Which solvable potential comes closest to the cubic soft-core Coulomb potential?

In the continuum in three dimensions, H = −½∇² + V(r) in atomic units, with V(r) = −1/(r³ + 125)^(1/3). With n radial nodes, bound the levels (n = 0, ℓ = 0), (n = 0, ℓ = 1), (n = 1, ℓ = 0) and (n = 2, ℓ = 0) by pointwise comparison with solvable potentials. Errors, in brackets, are relative to the binding energy.

Bounds are rounded outwards (lower ones down, upper ones up). Errors and the gap come from the printed numbers.

Let U be V plus the centrifugal term. If U − W ≥ c everywhere, min–max puts each level above c plus W's level, and U − W ≤ c puts it below. Each c is proved in interval arithmetic, for rounded parameters. Only some of the forms tried are listed. On each side the last is the best, leaving aside any that barely improves on a simpler one. Errors are measured from the middle of the node count's interval.

For n = 0, ℓ = 0, U = −1/(r³ + 125)^(1/3), and a validated node count gives −0.12087 < E < −0.12086.
- The Coulomb form, W = ½[s(s − 1)/r² − b/r], has the level ½[−b²/(2n + 2s)²]. With s = 1 and b = 0.492: W = −0.246/r and U − W ≥ −0.1128, tightest at r ≈ 4.1. Adding ½[−(0.492/2)²] ≈ −0.0303 gives E ≥ −0.144 (19%).
- The Pöschl–Teller form, W = ½[α²s(s − 1)/sinh²(αr) − α²b(b + 1) sech²(αr)], has the level ½[−α²(b − s − 2n)²] if b > s + 2n. With α = 0.13, s = 1 and b = 3.76: W = −0.15123472 sech²(0.13r) and U − W ≥ −0.05756, tightest at r ≈ 3.8. Adding ½[−(0.13·2.76)²] ≈ −0.06437 gives E ≥ −0.1220 (0.94%).
- From below, the search found no gain from moving s away from 1 in the Coulomb form.
- The oscillator form, W = ½[s(s − 1)/r² + b²r²], has the level ½[b(4n + 2s + 1)]. With s = 1 and b = 0.0553: W = 0.001529045r² and U − W ≤ −0.19691, tightest at r ≈ 5.2. Adding ½[0.0553·3] ≈ 0.08295 gives E ≤ −0.1139 (5.8%).
- Pöschl–Teller, with α = 0.1, s = 1.01 and b = 6.09: W = 0.0000505/sinh²(0.1r) − 0.2158905 sech²(0.1r) and U − W ≤ 0.01089, tightest at r ≈ 1.5 and 5.2. Adding ½[−(0.1·5.08)²] ≈ −0.12903 gives E ≤ −0.1181 (2.3%).
- From above, the search found no gain from moving s away from 1 in the oscillator form.
The gap is 3.2%. This is how far the two best curves lie from U:
r | 1.4 | 2.9 | 5 | 7.8 | 11
probability inside r | 2% | 16% | 50% | 85% | 98%
Pöschl–Teller, below | 0.00534 | 0.00072 | 0.00063 | 0.00114 | 0.00032
Pöschl–Teller, above | 0.00029 | 0.00123 | 0.00003 | 0.00564 | 0.02160

For n = 0, ℓ = 1, U = −1/(r³ + 125)^(1/3) + 1/r², and a validated node count gives −0.078155 < E < −0.078154.
- Coulomb, with s = 2 and b = 1.22: W = 1/r² − 0.61/r and U − W ≥ −0.04192, tightest at r ≈ 6.5. Adding ½[−(1.22/4)²] ≈ −0.04651 gives E ≥ −0.0885 (13%).
- Pöschl–Teller, with α = 0.13, s = 1.96 and b = 3.66: W = 0.01589952/sinh²(0.13r) − 0.14411982 sech²(0.13r) and U − W ≥ −0.054582, tightest at r ≈ 4.6 and 10. Adding ½[−(0.13·1.7)²] ≈ −0.024421 gives E ≥ −0.07901 (1.1%).
- Oscillator, with s = 2 and b = 0.0376: W = 1/r² + 0.00070688r² and U − W ≤ −0.16144, tightest at r ≈ 8.1. Adding ½[0.0376·5] ≈ 0.09400 gives E ≤ −0.0674 (14%).
- Pöschl–Teller, with α = 0.09, s = 2 and b = 6.25: W = 0.0081/sinh²(0.09r) − 0.183515625 sech²(0.09r) and U − W ≤ 0.00021, tightest at r ≈ 7.4 and ∞. Adding ½[−(0.09·4.25)²] ≈ −0.07315 gives E ≤ −0.0729 (6.7%).
- Kratzer, with s = 3.09 and b = 2.59: W = 3.22905/r² − 1.295/r and U − W ≤ 0.01114, tightest at r ≈ 4.8 and 11. Adding ½[−(2.59/6.18)²] ≈ −0.08782 gives E ≤ −0.0766 (2.0%).

For n = 1, ℓ = 0, U = −1/(r³ + 125)^(1/3), and a validated node count gives −0.05844 < E < −0.05843.
- Coulomb, with s = 1 and b = 1.23: W = −0.615/r and U − W ≥ −0.04116, tightest at r ≈ 6.6. Adding ½[−(1.23/4)²] ≈ −0.04728 gives E ≥ −0.0885 (51%).
- Pöschl–Teller, with α = 0.12, s = 1 and b = 4.18: W = −0.15589728 sech²(0.12r) and U − W ≥ −0.05027, tightest at r ≈ 3.1 and 13. Adding ½[−(0.12·1.18)²] ≈ −0.01003 gives E ≥ −0.0603 (3.2%).
- Pöschl–Teller, with α = 0.072, s = 1 and b = 7.26: W = −0.1554360192 sech²(0.072r) and U − W ≤ 0.00014, tightest at r ≈ 10 and ∞. Adding ½[−(0.072·4.26)²] ≈ −0.047039 gives E ≤ −0.0468 (20%).
- Kratzer, with s = 2.48 and b = 2.34: W = 1.8352/r² − 1.17/r and U − W ≤ 0.00418, tightest at r ≈ 3.8 and 19. Adding ½[−(2.34/6.96)²] ≈ −0.05652 gives E ≤ −0.0523 (10%).
- The trigonometric Rosen–Morse form, W = ½[s(s − 1)α²/sin²(αr) − bα cot(αr)], has the level ½[−b²/(2n + 2s)² + α²(n + s)²] inside a wall at π/α. With α = 0.057, s = 2.05 and b = 1.68: W = 0.00349673625/sin²(0.057r) − 0.04788 cot(0.057r) and U − W ≤ −0.03035, tightest at r ≈ 2.8 and 15. Adding ½[0.17385² − (1.68/6.1)²] ≈ −0.02281 gives E ≤ −0.0531 (9.1%).

For n = 2, ℓ = 0, U = −1/(r³ + 125)^(1/3), and a validated node count gives −0.03307 < E < −0.03306.
- Coulomb, with s = 1 and b = 1.74: W = −0.87/r and U − W ≥ −0.00919, tightest at r ≈ 10. Adding ½[−(1.74/6)²] ≈ −0.04205 gives E ≥ −0.0513 (55%).
- Pöschl–Teller, with α = 0.09, s = 0.98 and b = 5.92: W = −0.00007938/sinh²(0.09r) − 0.16591392 sech²(0.09r) and U − W ≥ −0.03311, tightest at r ≈ 2.3 and 22. Adding ½[−(0.09·0.94)²] ≈ −0.00358 gives E ≥ −0.0367 (11%).
- Oscillator, with s = 1 and b = 0.00597: W = 0.00001782045r² and U − W ≤ −0.04931, tightest at r ≈ 30. Adding ½[0.00597·11] ≈ 0.03284 gives E ≤ −0.0164 (50%).
- Pöschl–Teller, with α = 0.035, s = 1 and b = 10.8: W = −0.078057 sech²(0.035r) and U − W ≤ 0.00012, tightest at r ≈ 22 and ∞. Adding ½[−(0.035·5.8)²] ≈ −0.02060 gives E ≤ −0.0204 (38%).
- Kratzer, with s = 2.39 and b = 2.23: W = 1.66105/r² − 1.115/r and U − W ≤ 0.00206, tightest at r ≈ 27. Adding ½[−(2.23/8.78)²] ≈ −0.03225 gives E ≤ −0.0301 (9.0%).

By these comparisons, the step from (n = 0, ℓ = 1) up to (n = 1, ℓ = 0) is between 0.0163 and 0.0260, which proves their order.